Bounds on ⟨1/r₁₂⟩ and ⟨p₁·p₂⟩ in the lowest Pᵉ state of charges −1, −1, +2 with masses 3, 1, ∞

Particles 1, 2 and 3 have charges −1, −1, +2 and masses 3, 1, ∞, and move in continuous space. With ħ = 1,
H = p₁²/6 + p₂²/2 − 2/r₁ − 2/r₂ + 1/r₁₂,
where r₁ and r₂ are measured from particle 3.
The Pᵉ sector has L = 1 and even parity. Enclose ⟨1/r₁₂⟩ and ⟨p₁·p₂⟩ in the lowest Pᵉ state of the exact problem.

Bounds and intervals are rounded outwards (lower ends down, upper ends up), but coefficients to the nearest. Percentages come from the printed bounds.

Let E(h) be the sector's lowest level for H + hO. The exact state of H is a trial function for it, so E(h) ≤ E(0) + h⟨O⟩, and for h > 0
(E(h) − E(0))/h ≤ ⟨O⟩ ≤ (E(0) − E(−h))/h.
Both sides need lower bounds on E(±h), but only an upper bound on E(0), which Rayleigh–Ritz gives. The lower bounds are Temple's E ≥ ⟨H⟩ − σ²/(ρ − ⟨H⟩), with σ² the variance of Lehmann's optimal function. The number ρ bounds the second level of H ± hO from below. It comes from a comparison atom with a fixed centre, by Bazley's projection, which replaces 1/r₁₂ by the inverse of the matrix of r₁₂ on a few hydrogenic states. If each energy is enclosed to within δ, then for small h the interval's width is about |E″|h + 2δ/h, and the two errors balance at h = √(2δ/|E″|). There is no bound where no trial function gets below ρ at one of ±h.

O = 1/r₁₂ in the Pᵉ state. The functions are
ψ = AP(Ω) exp(−3r₁ − 0.91r₂) + AP(Ω − 1) exp(−5.1r₁ − 5.1r₂),
where wⱼ = xⱼ + iyⱼ, A = w₁z₂ − z₁w₂, and each P(n) is any polynomial of degree n in r₁, r₂, r₁₂ (absent for n < 0).
h | ⟨O⟩ at Ω = 3 (30 terms, 0.4 s) | ⟨O⟩ at Ω = 4 (55 terms, 1 s) | ⟨O⟩ at Ω = 6 (140 terms, 10 s)
0.1 | [0.241, 0.279] | [0.250, 0.276] | [0.251, 0.275]
0.03 | [0.238, 0.284] | [0.257, 0.269] | [0.2598, 0.2669]
0.01 | [0.20, 0.32] | [0.256, 0.271] | [0.2621, 0.2647]
0.003 | [0.07, 0.45] | [0.243, 0.283] | [0.2627, 0.2640]
0.001 | [−0.3, 0.9] | [0.20, 0.33] | [0.2625, 0.2643]
0.0003 | [−1.6, 2.1] | [0.06, 0.46] | [0.2607, 0.2660]
At h = −0.003, H + hO = (1/6)p₁² + 0.5p₂² − 2/r₁ − 2/r₂ + 0.997/r₁₂. Without the repulsion its second level is 2p3p at −1.72222, and projecting on 7 states gives −1.56022, which rounds down to ρ = −1.5603. The last column's entry at h = 0.003 comes from E(−0.003) ≥ −1.634694171, E(0) ≤ −1.633902175 and E(0.003) ≥ −1.633113812, and the others likewise from bounds that aren't shown. The Ritz functions themselves give ⟨O⟩ = 0.2659, 0.2638 and 0.2634, uncertified. Second differences of Ritz values give |E″| ≈ 0.23, so the balance predicts h ≈ 0.069 at Ω = 3 (δ = 5.5e-4), h ≈ 0.022 at Ω = 4 (δ = 5.8e-5) and h ≈ 0.0026 at Ω = 6 (δ = 7.7e-7).

O = p₁·p₂ in the Pᵉ state.
h | ⟨O⟩ at Ω = 3 (30 terms, 0.6 s) | ⟨O⟩ at Ω = 4 (55 terms, 2 s) | ⟨O⟩ at Ω = 6 (140 terms, 8 s)
0.03 | no bound | no bound | no bound
0.009 | [−0.04, 0.23] | [0.022, 0.060] | [0.0290, 0.0364]
0.003 | [−0.16, 0.30] | [0.011, 0.064] | [0.0311, 0.0342]
0.0009 | [−0.6, 0.8] | [−0.04, 0.11] | [0.0313, 0.0341]
0.0003 | [−1.8, 2.0] | [−0.17, 0.24] | [0.0298, 0.0356]
0.00009 | [−7, 7] | [−0.7, 0.7] | [0.023, 0.042]
At h = −0.0009, |p₁·p₂| ≤ (p₁² + p₂²)/2 gives H + hO ≥ 0.16622p₁² + 0.49955p₂² − 2/r₁ − 2/r₂ + 1/r₁₂ (coefficients rounded). Without the repulsion its second level is 2p3p at −1.7265, and projecting on 7 states gives −1.5640, so ρ = −1.564. The last column's entry at h = 0.0009 comes from E(−0.0009) ≥ −1.63393280, E(0) ≤ −1.63390217 and E(0.0009) ≥ −1.63387394, and the others likewise from bounds that aren't shown. The Ritz functions themselves give ⟨O⟩ = 0.0333, 0.0327 and 0.0326, uncertified. Second differences of Ritz values give |E″| ≈ 0.77, so the balance predicts h ≈ 0.0014 at Ω = 6 (δ = 7.7e-7), and is quoted only where it fits the table.

What follows, from the best two ends in each table.
0.2627 ≤ ⟨1/r₁₂⟩ ≤ 0.2640, a width of 0.49% of its midpoint. By Jensen's inequality ⟨r₁₂⟩ ≥ 3.78.
0.0313 ≤ ⟨p₁·p₂⟩ ≤ 0.0341, a width of 8.6% of its midpoint. The two momenta are provably positively correlated.